A particle in a wavy disc with the harmonics 3 and 5

A hard wall follows (ρ cos t, ρ sin t), with ρ = 1 + 0.1 cos 3t − 0.05 cos 5t. Bound the lowest eigenvalue λ of the continuum −∇² inside.

Bounds, including those on the sums u and v, are rounded outwards (lower ones down, upper ones up). Percentages come from the printed bounds.

The area is 1.00625π, so Faber–Krahn gives λ ≥ 5.747. In polar coordinates, these two sums solve −∇²ψ = k²ψ exactly, for k = 2.42 and 2.48:

u = J₀(2.42r) + 0.01 J₁(2.42r) cos θ + 0.03 J₂(2.42r) cos 2θ + 0.62 J₃(2.42r) cos 3θ + 0.03 J₄(2.42r) cos 4θ − 3.9 J₅(2.42r) cos 5θ − 3.9 J₆(2.42r) cos 6θ − 2.7 J₇(2.42r) cos 7θ + 170 J₈(2.42r) cos 8θ
v = J₀(2.48r) − 0.01 J₁(2.48r) cos θ + 0.07 J₂(2.48r) cos 2θ + 0.63 J₃(2.48r) cos 3θ − 0.01 J₄(2.48r) cos 4θ − 3.5 J₅(2.48r) cos 5θ − 3.4 J₆(2.48r) cos 6θ − 2.9 J₇(2.48r) cos 7θ + 140 J₈(2.48r) cos 8θ

Along the part of the wall that symmetry doesn't repeat, with each term rounded to three decimals and left out if that gives zero:

t | r | u on the wall | v on the wall
0° | 1.050 | −0.069 + 0.005 + 0.014 + 0.139 + 0.002 − 0.082 − 0.018 − 0.002 + 0.024 = 0.013 | −0.099 − 0.005 + 0.032 + 0.149 − 0.001 − 0.082 − 0.018 − 0.003 + 0.024 = −0.003
15° | 1.058 | −0.078 + 0.005 + 0.012 + 0.100 + 0.001 − 0.022 + 0.001 − 0.013 = 0.006 | −0.108 − 0.004 + 0.028 + 0.107 − 0.022 + 0.001 − 0.013 = −0.011
30° | 1.043 | −0.061 + 0.004 + 0.007 − 0.001 + 0.069 + 0.017 + 0.002 − 0.011 = 0.026 | −0.091 − 0.004 + 0.016 + 0.069 + 0.017 + 0.002 − 0.011 = −0.002
45° | 0.965 | 0.037 + 0.004 − 0.082 − 0.002 + 0.040 − 0.001 + 0.012 = 0.008 | 0.007 − 0.004 − 0.088 + 0.001 + 0.040 − 0.001 + 0.012 = −0.033
60° | 0.875 | 0.157 + 0.003 − 0.006 − 0.092 − 0.001 − 0.018 − 0.006 − 0.003 = 0.034 | 0.127 − 0.003 − 0.014 − 0.099 − 0.018 − 0.006 − 0.003 = −0.016
75° | 0.881 | 0.148 + 0.001 − 0.010 − 0.066 + 0.001 − 0.036 + 0.001 − 0.003 = 0.036 | 0.119 − 0.001 − 0.024 − 0.071 − 0.036 + 0.001 − 0.003 = −0.015
90° | 1.000 | −0.008 − 0.013 + 0.002 + 0.014 + 0.016 = 0.011 | −0.038 − 0.031 − 0.001 + 0.014 + 0.016 = −0.040
105° | 1.119 | −0.146 − 0.001 − 0.012 + 0.112 + 0.001 + 0.105 − 0.003 − 0.019 = 0.037 | −0.175 + 0.001 − 0.029 + 0.119 − 0.001 + 0.104 − 0.004 − 0.019 = −0.004
120° | 1.125 | −0.152 − 0.002 − 0.007 + 0.160 − 0.001 + 0.055 − 0.026 + 0.002 − 0.020 = 0.009 | −0.181 + 0.002 − 0.017 + 0.171 + 0.001 + 0.055 − 0.026 + 0.002 − 0.020 = −0.013
135° | 1.035 | −0.051 − 0.004 + 0.095 − 0.002 − 0.054 + 0.002 + 0.021 = 0.007 | −0.081 + 0.003 + 0.102 + 0.001 − 0.054 + 0.002 + 0.021 = −0.006
150° | 0.957 | 0.047 − 0.005 + 0.006 − 0.001 − 0.047 + 0.011 − 0.001 − 0.006 = 0.004 | 0.017 + 0.005 + 0.015 − 0.047 + 0.011 − 0.001 − 0.006 = −0.006
165° | 0.942 | 0.066 − 0.005 + 0.011 − 0.077 + 0.001 + 0.013 − 0.005 = 0.004 | 0.036 + 0.005 + 0.025 − 0.083 + 0.013 − 0.005 = −0.009
180° | 0.950 | 0.056 − 0.005 + 0.012 − 0.111 + 0.002 + 0.052 − 0.010 + 0.001 + 0.011 = 0.008 | 0.026 + 0.005 + 0.030 − 0.120 − 0.001 + 0.052 − 0.010 + 0.002 + 0.011 = −0.005

A fine grid with a bound on the second derivative proves u ≥ 0.0025 and v ≤ −0.0011 on the whole wall. As v(0) = 1, a nodal domain of v lies inside, so λ ≤ 2.48² = 6.1504. If u were negative somewhere inside, that nodal domain would have the level 2.42², and so by Faber–Krahn an area of at least 0.9874π. For r ≤ 0.15, |Jₘ(x)| ≤ (x/2)ᵐ/m! gives u ≥ J₀(0.363) − 0.003 > 0. The remaining area 0.98375π is too small. So u is positive, and by Barta λ ≥ 2.42² = 5.8564. Linear programs for the coefficients, which must leave a margin for the gaps in the grid, give:

highest order | lower | upper | gap/upper | time
0 | 4.46 | 7.80 | 43% | 0.2 s
1 | 4.63 | 7.39 | 37% | 0.4 s
2 | 4.81 | 7.22 | 33% | 0.4 s
4 | 5.38 | 6.61 | 19% | 0.5 s
7 | 5.79 | 6.25 | 7.4% | 0.8 s
11 | 5.95 | 6.08 | 2.1% | 1.1 s
17 | 5.993 | 6.034 | 0.68% | 1.6 s

The best lower bound, 5.993, beats Faber–Krahn by 4.3%.